Effective mass along ∇y from the ground state's density, in a monoclinic lattice with space group P2/c

In the infinite continuum, H = −∇² + (∇²√ρ)/√ρ has ground state √ρ, where

ρ = 1 − 0.25 C₁ + 0.1 C₂ − 0.35 C₃
C₁ = cos x
C₂ = cos y
C₃ = sin y sin z

The coordinates are the phases of the reciprocal basis vectors, in which ∇² = ∂x² + 0.5∂x∂z + 1.25∂y² + 1.5∂z². For small k along ∇y the lowest band is φ|k|². Bound φ = m/m*, which is also a mean-field condensate's superfluid fraction at this density.

Bounds are rounded outwards (lower ones down, upper ones up). Percentages come from the printed numbers.

For periodic u, the state √ρ exp(iκ(y + u)) has energy κ²J, where J = ⟨ρ|∇(y + u)|²⟩ is a mean over the cell. The best u is exact to order κ², so φ = min J/1.25. Subdividing the cell proves 0.38 ≤ ρ ≤ 1.62, so φ ≥ 0.38. By Cauchy–Schwarz, any conserved current also gives a lower bound. A uniform one gives φ ≥ 1/⟨1/ρ⟩ ≥ 0.92, and straight streamlines (Leggett) the mean of each line's harmonic mean, φ ≥ 0.96. At fixed y, ρ averages to 1 + 0.1 cos y, so the best u(y) gives the harmonic mean of that, φ ≤ 0.995.

Any u has a residual r = ∇·ρ∇(y + u), and correcting it would lower J by exactly ⟨r (−∇·ρ∇)⁻¹ r⟩. Replacing ρ there by its extremes puts the minimum between J − R/0.38 and J − R/1.62, where R = ⟨r (−∇²)⁻¹ r⟩. These nine waves are needed, with −∇²f = tf:

wave | t | mean square
f₁ = sin y | 1.25 | 1/2
f₂ = cos y sin z | 2.75 | 1/4
f₃ = sin z | 1.5 | 1/2
f₄ = cos x sin y | 2.25 | 1/4
f₅ = sin(x − z) cos y | 3.25 | 1/4
f₆ = sin(x + z) cos y | 4.25 | 1/4
f₇ = sin 2y | 5 | 1/2
f₈ = cos 2y sin z | 6.5 | 1/4
f₉ = sin 2y cos 2z | 11 | 1/4

∇y·∇C₁ = 0, ∇y·∇C₂ = −1.25 f₁ and ∇y·∇C₃ = 1.25 f₂. So u = 0 has r = −0.125 f₁ − 0.4375 f₂ and R = 0.125²×(1/2)/1.25 + 0.4375²×(1/4)/2.75 ≈ 0.02365, giving 0.950 ≤ φ ≤ 0.989, which gains nothing from below. Next vary u in f₁ and f₂.

−∇·(C₁∇f₁) = (5/4) f₄
−∇·(C₂∇f₁) = (5/4) f₇
−∇·(C₃∇f₁) = −(5/4) f₈
−∇·(C₁∇f₂) = −(5/4) f₅ + (3/2) f₆
−∇·(C₂∇f₂) = (3/4) f₃ + 2 f₈
−∇·(C₃∇f₂) = (5/8) f₇ − (11/8) f₉

With coefficients c₁ and c₂, J = 1.25 + 0.125 c₁ + 0.21875 c₂ + 0.625 c₁² + 0.6875 c₂². Near its minimum, u = −0.1 f₁ − 0.16 f₂ has J ≈ 1.22635 and
r = 0.0025 f₂ + 0.012 f₃ − 0.03125 f₄ + 0.05 f₅ − 0.06 f₆ − 0.0225 f₇ + 0.07575 f₈ + 0.077 f₉.
Then R ≈ 0.000967 (its largest parts being 23% from f₈, 22% from f₆ and 20% from f₅), so 0.9790 ≤ φ ≤ 0.9807. The best u has the symmetry of ∇y·∇ρ, and all such waves up to a cutoff give:

symmetrized waves in u | J/1.25 ≤ | φ ≥ | φ ≤ | width/(1 − φ) | time
5 with t ≤ 2.75 | 0.9810 | 0.9792 | 0.9806 | 7.1% | 16 ms
11 with t ≤ 5.25 | 0.98058 | 0.97975 | 0.98039 | 3.2% | 1 ms
25 with t ≤ 9.5 | 0.98037 | 0.98003 | 0.98029 | 1.3% | 1 ms
57 with t ≤ 17 | 0.980228 | 0.980213 | 0.980225 | 0.061% | 2 ms
128 with t ≤ 29 | 0.98022098 | 0.98022066 | 0.98022091 | 0.0013% | 22 ms

So 1.02017819 ≤ m*/m ≤ 1.02017846. Second order in ρ − 1 gives 1 − 0.02365/1.25, which is provably too high, by about 4.3% of 1 − φ. Along ∇x, φ lies in [0.9670, 0.9671], so that direction is heavier. Along ∇z, φ lies in [0.9811, 0.9812], so that direction is lighter.

Changing the modulation gives:

ρ | second order | certified φ
1 − 0.125 C₁ + 0.05 C₂ − 0.175 C₃ | 0.9953 | [0.9952, 0.9953]
1 + 0.1 C₂ − 0.35 C₃ | 0.9811 | [0.9807, 0.9808]
1 − 0.25 C₁ − 0.35 C₃ | 0.9861 | [0.9854, 0.9855]
1 − 0.25 C₁ + 0.1 C₂ | 0.9950 | [0.9948, 0.9949]